Contact forces on a line: energy bounds for ABCD with masses 3 : 6 : 1 : 2

Particles on a continuous line, at zero total momentum, have H = Σpᵢ²/2mᵢ − Σgᵢⱼ δ(xᵢ − xⱼ), with ħ = 1, masses m_A = 3, m_B = 6, m_C = 1 and m_D = 2, and couplings g_AB = 4, g_AC = 0, g_AD = −1, g_BC = 1, g_BD = 4 and g_CD = 2. Bound the bottom E of the spectrum of ABCD, and test its stability.

Bounds given as decimals are rounded outwards (lower ones down, upper ones up), and decimal values of ε down. Percentages come from the printed numbers.

Pairs. If the kinetic energy is shared out as Σaᵢⱼpᵢⱼ², with pᵢⱼ conjugate to xᵢ − xⱼ, each attractive pair contributes at least −g²/4a. With μ the reduced mass, the naive a = 1/(6μ) drops the pairs' overall motion, and Hall and Post's a = (mᵢ + mⱼ)/(2μΣm) does not. Their optimized version also mixes spectators' momenta into each pᵢⱼ (particles are numbered alphabetically). Percentages are gaps to the best upper bound, relative to its size.
The attractive pairs AB, BC, BD and CD get a = (1/12, 7/36, 1/9, 1/4) and E ≥ −48 − 9/7 − 36 − 4 = −625/7 (216%), or a = (3/16, 49/144, 2/9, 3/16) and E ≥ −64/3 − 36/49 − 18 − 16/3 ≥ −45.41 (61%). With p₁₂ = (p₁ − p₂)/2 − (4/17)p₃ − (21/68)p₄, p₂₃ = (p₂ − p₃)/2 + (347/730)p₁ + (33/73)p₄, p₂₄ = (p₂ − p₄)/2 + (22/57)p₁ + (11/57)p₃ and p₃₄ = (p₃ − p₄)/2 − (101/258)p₁ − (154/387)p₂, the shares can be a = (0.24566, 0.20491, 0.31957, 0.40563), rounded down, and E ≥ −32.49 (15%).

Orderings. Cut space into the orderings of the particles, and split each contact's g into shares y and y′ for the two orderings that meet there. In one ordering, give the particles numbers u that step up by y from left to right. Completing the squares |∂ᵢΨ + 2mᵢuᵢΨ|², with Σmu shifted to 0, absorbs those shares and leaves the energy ε = −2[Σmu² − (Σmu)²/Σm], so E ≥ min ε. One choice is y = g/2. Another is Barta's, 2mᵢuᵢ = −∂ᵢ ln ψ for ψ = exp(−Σκᵢⱼ|xᵢ − xⱼ|) with κ = μg, and then ε is ψ's local energy. Mirror images are counted together.
Here κ = 8 (AB), 0 (AC), −6/5 (AD), 6/7 (BC), 6 (BD) and 4/3 (CD).
ordering | ε for y = g/2 | 2mu from ψ | its ε
ABCD | −779/24 | −34/5, 8/7, −10/21, 92/15 | −52/3
ABDC | −347/6 | −34/5, 8/7, 52/15, 46/21 | −13.22
ACBD | −52/3 | −34/5, −46/21, 20/7, 92/15 | −424/21
ACDB | −136/3 | −34/5, −46/21, −88/15, 104/7 | −37.11
ADBC | −58/3 | −34/5, −128/15, 92/7, 46/21 | −42.71
ADCB | −203/24 | −34/5, −128/15, 10/21, 104/7 | −44.42
BACD | −106/3 | −104/7, 46/5, −10/21, 92/15 | −42.02
BADC | −563/24 | −104/7, 46/5, 52/15, 46/21 | −796/21
BCAD | −4/3 | −104/7, −10/21, 46/5, 92/15 | −42.02
BDAC | −52/3 | −104/7, 88/15, 34/5, 46/21 | −37.11
CABD | −136/3 | −46/21, −34/5, 20/7, 92/15 | −424/21
CBAD | −515/24 | −46/21, −92/7, 46/5, 92/15 | −40.31
Halving is limited by ABDC, where u = (0, 2, 4, 5) and E ≥ −2[81 − 25²/12] = −347/6 (105%). Barta's choice is limited by ADCB, and gives E ≥ −44.42 (57%).

Best shares. Maximizing min ε, with y + y′ ≥ g at each contact, is a convex problem, whose solution is rounded here. The last column compares its multipliers with the orderings' probabilities in the best one-term trial state, each rounded so that they add up to 1.
ordering | y | ε | probability
ABCD | 1.78, −0.28, 1.9 | −28.73 | 0.067 / 0.073
ABDC | 1.67, 1.39, 0.1 | −28.82 | 0.157 / 0.199
ACBD | 0.24, 1.28, 1.78 | −28.95 | 0.047 / 0.052
ACDB | −0.12, 0.04, 2.22 | −28.72 | 0.028 / 0.024
ADBC | −0.8, 2.61, 0.19 | −28.75 | 0.111 / 0.097
ADCB | −0.93, 1.96, 0.81 | −28.84 | 0.020 / 0.017
BACD | 2.22, −1.39, 1.56 | −28.71 | 0.052 / 0.041
BADC | 2.33, −0.47, 0.44 | −28.79 | 0.117 / 0.112
BCAD | 0.94, 1.39, −0.07 | −28.94 | 0.021 / 0.020
BDAC | 2.5, −0.53, 0.12 | −28.86 | 0.088 / 0.079
CABD | −0.24, 1.71, 1.5 | −28.71 | 0.159 / 0.169
CBAD | 0.06, 2.29, −0.2 | −28.82 | 0.133 / 0.117
So E ≥ −28.95, and with six decimals in y, E ≥ −28.79 (2.0%, 0.09 s).

Upper bounds. The state exp(−Σ c × gap between neighbours) is continuous if each rate c depends only on the two groups that the gap separates, and an ordering then has weight Π1/c, as does its mirror image.
Barta's ψ has c = 34/5 (A|BCD), 104/7 (B|ACD), 46/21 (C|ABD), 92/15 (D|ABC), 198/35 (AB|CD), 944/105 (AC|BD) and 46/3 (AD|BC), and the weighted mean of its unrounded ε gives E ≤ −27.20. Rates (7.9, 14, 2.4, 6.5, 6.8, 9.7, 14) give −27.88, and a sum of six such terms gives −28.22 (4.4 s).

Result. The same method bounds the fragments, whose energies are the break-up thresholds. For the whole cluster, −28.79 ≤ E ≤ −28.22. The thresholds obey E(ABD) ≥ −25.55, E(CD) + E(AB) ≥ −17.34, E(ABC) ≥ −16.45 and E(BCD) ≥ −15.34, and the rest are no lower than the last, so ABCD is stable by at least 2.6.